Barta's bound for the Heisenberg model on a 14-site fragment of the simple cubic lattice

For 14 spins 1/2, H = Σ Sᵢ·Sⱼ over 22 bonds: 1–2, 2–3, 2–4, 2–8, 3–5, 3–9, 4–5, 4–6, 4–10, 5–7, 5–11, 6–7, 6–12, 7–13, 8–9, 8–10, 9–11, 9–14, 10–11, 10–12, 11–13, 12–13. Bound the lowest energy E with total Sᶻ = 1, and the step from E to the lowest energy with Sᶻ = 2.

Bounds are rounded outwards (lower ones down, upper ones up) unless marked “about”. Errors and the step's range come from the printed bounds.

Rotating the sublattice {2,5,6,9,10,13} by π about z (Marshall) makes every exchange element −1/2, so E ≥ min Hψ/ψ for any ψ > 0 on the 3003 configurations with 6 spins down. By Lieb–Mattis the ground state has spin (8 − 6)/2 = 1, so E is its energy. If a counts antiparallel bonds, ψ = 1 has Hψ/ψ = 5.5 − a. As a is at most 22 and averages 22×2×6×8/(14×13) = 1056/91, −16.5 ≤ E ≤ −6.104.

Take ψ = tᵃ with t = 1.26. Exchanging an antiparallel bond's spins adds −½t^(the change in a) to the diagonal energy. The worst configuration at each a:
a | configurations | down spins of the worst | Hψ/ψ
22 | 1 | {2,5,6,9,10,13} | −5.5 − ½(2t⁻³ + 4t⁻⁴ + 10t⁻⁵ + 6t⁻⁶) ≥ −9.118
20 | 1 | {3,4,7,8,11,12} | −4.5 − ½(4t⁻³ + 6t⁻⁴ + 6t⁻⁵ + 4t⁻⁶) ≥ −8.135
19 | 2 | {1,5,6,9,10,13} | −4 − ½(t³ + 6t⁻³ + 6t⁻⁴ + 3t⁻⁵ + 3t⁻⁶) ≥ −8.538
18 | 18 | {2,4,7,9,11,12} | −3.5 − ½(6t⁻¹ + 4t⁻² + 4t⁻³ + 4t⁻⁴) ≥ −8.935
17 | 26 | {2,5,6,8,9,13} | −3 − ½(t⁵ + 2t⁻¹ + 4t⁻² + 4t⁻³ + 4t⁻⁴ + 2t⁻⁵) ≥ −8.750
16 | 55 | {2,6,7,9,10,11} | −2.5 − ½(t² + 2t + 2 + 4t⁻¹ + t⁻² + 4t⁻³ + t⁻⁴ + t⁻⁵) ≥ −8.812
15 | 154 | {2,4,7,9,10,11} | −2 − ½(t³ + 2t + 2 + 5t⁻¹ + 2t⁻² + 3t⁻³) ≥ −8.625
14 | 260 | {2,4,6,9,11,13} | −1.5 − ½(4t² + 4 + 6t⁻¹) ≥ −9.057
13 | 448 | {2,3,4,6,9,13} | −1 − ½(t⁴ + t³ + t² + 2t + 3 + 3t⁻¹ + 2t⁻²) ≥ −8.635
12 | 570 | {2,3,6,8,9,13} | −0.5 − ½(2t⁵ + 2t² + 2t + 2t⁻¹ + 4t⁻²) ≥ −8.577
11 | 550 | {1,4,5,9,10,11} | −½(t⁵ + 3t³ + t² + 3t + 3t⁻¹) ≥ −8.463
10 | 456 | {1,4,5,10,11,14} | 0.5 − ½(6t³ + 2t² + 2t) ≥ −8.349
9 | 270 | {2,3,4,5,10,11} | 1 − ½(2t⁵ + 3t³ + t² + 3t) ≥ −7.861
8 | 132 | {4,5,6,7,10,11} | 1.5 − ½(t⁶ + t⁵ + t⁴ + t³ + 2t² + 2t) ≥ −7.197
7 | 54 | {2…7} | 2 − ½(2t⁶ + t⁵ + 2t⁴ + t³ + t) ≥ −7.741
6 | 5 | {1,6,7,12,13,14} | 2.5 − ½(4t⁵ + 2t³) ≥ −5.852
4 | 1 | {1,2,3,8,9,14} | 3.5 − ½(2t⁶ + 2t⁵) ≥ −3.678
So E ≥ −9.118. Raising t worsens the row a = 14, and lowering it a = 22. Numerically, those values of a hold 9.3% and 22% of the true state's weight.

For comparison, H is the sum of the stars of 3 and 4 bonds around {2,5,6,9,10,13}, with the minima −(3 + 2)/4 and −(4 + 2)/4, so E ≥ −2×1.25 − 4×1.5 = −8.5.

The eigenvector certifies −7.97610 ≤ E ≤ −7.97609. Barta's and Rayleigh's bounds, each optimized, with parameters counted after symmetry and errors relative to that upper end:
  tᵃ (1 parameter): −9.068 (14%) and −7.559 (5.2%)
  a factor per bond and site (14 parameters, 0.1 s): −8.488 (6.4%) and −7.815 (2.0%)
  + pairs at distance 2 (28 parameters, 0.2 s): −8.420 (5.6%) and −7.893 (1.0%)
  + all pairs (36 parameters, 0.3 s): −8.352 (4.7%) and −7.907 (0.87%)
Rayleigh's best t is about 1.349, and at its unrounded value Barta's bound is about −11.5.

With 5 spins down, such functions give [−7.418, −7.07]. So by them alone the step lies between −7.418 + 7.907 = 0.489 and −7.07 + 8.352 = 1.282. That sector's eigenvector certifies [−7.09220, −7.09219], and the two eigenvectors narrow the difference to [0.88389, 0.88391].